Sturm sequences for seven atoms in a Kerr cavity with three excitations

A boson a and a spin 7/2 have H = Ua†²a² + δa†a + g(a†S⁻ + aS⁺), with a†a + Sᶻ = −1/2. Enclose the two lowest levels E₀ and E₁ for
  (a) U = 3, δ = 8, g = 3
  (b) U = −1, δ = 8, g = 1
  (c) U = −2, δ = −1, g = 2
  (d) U = −2, δ = −6, g = 1

Bounds are rounded outwards (lower ones down, upper ones up), and square roots are rounded up. Percentages come from the rounded numbers as printed, and are rounded up.

(a) In the states with k photons, for k = 0 to 3, H is tridiagonal, and the squared element from k to k + 1 is cₖ = g²(k + 1)(3 − k)(k + 5). The diagonal is d = (0, 8, 22, 42), and c = (135, 216, 189). With √c ≤ (11.7, 14.7, 13.8), Gershgorin gives E₀ ≥ −18.4. Gaussian elimination writes H − E as a sum of squares, weighted by the pivots q₀ = d₀ − E and qₖ₊₁ = dₖ₊₁ − E − cₖ/qₖ. By Sylvester's law of inertia, as many are negative as there are levels below E. They are exact fractions, shown rounded:
E | pivots (rounded) | levels below E
−11.3 | 11.30, 7.35, 3.92, 5.14 | 0
−11.2 | 11.20, 7.15, 2.98, −10.33 | 1
6.6 | −6.60, 21.85, 5.52, 1.14 | 1
6.7 | −6.70, 21.45, 5.23, −0.84 | 2
So −11.3 < E₀ < −11.2 and 6.6 < E₁ < 6.7. E₁ − E₀ is 17.9 to within 0.6%.

(b) The diagonal is d = (0, 8, 14, 18), and c = (15, 24, 21). With √c ≤ (3.9, 4.9, 4.6), Gershgorin gives E₀ ≥ −3.9.
E | pivots (rounded) | levels below E
−1.9 | 1.90, 2.01, 3.93, 14.56 | 0
−1.8 | 1.80, 1.47, −0.56, 57.06 | 1
6.3 | −6.30, 4.08, 1.82, 0.16 | 1
6.4 | −6.40, 3.94, 1.51, −2.27 | 2
So −1.9 < E₀ < −1.8 and 6.3 < E₁ < 6.4. E₁ − E₀ is 8.2 to within 1.3%.

(c) The diagonal is d = (0, −1, −6, −15), and c = (60, 96, 84). With √c ≤ (7.8, 9.8, 9.2), Gershgorin gives E₀ ≥ −25.
E | pivots (rounded) | levels below E
−22.5 | 22.50, 18.83, 11.40, 0.13 | 0
−22.4 | 22.40, 18.72, 11.27, −0.05 | 1
−10.7 | 10.70, 4.09, −18.76, 0.18 | 1
−10.6 | 10.60, 3.94, −19.77, −0.15 | 2
So −22.5 < E₀ < −22.4 and −10.7 < E₁ < −10.6. E₁ − E₀ is 11.8 to within 0.9%.

(d) The diagonal is d = (0, −6, −16, −30), and c = (15, 24, 21). With √c ≤ (3.9, 4.9, 4.6), Gershgorin gives E₀ ≥ −34.6.
E | pivots (rounded) | levels below E
−31.5 | 31.50, 25.02, 14.54, 0.06 | 0
−31.4 | 31.40, 24.92, 14.44, −0.05 | 1
−16.9 | 16.90, 10.01, −1.50, 0.93 | 1
−16.8 | 16.80, 9.91, −1.62, −0.26 | 2
So −31.5 < E₀ < −31.4 and −16.9 < E₁ < −16.8. E₁ − E₀ is 14.6 to within 0.7%.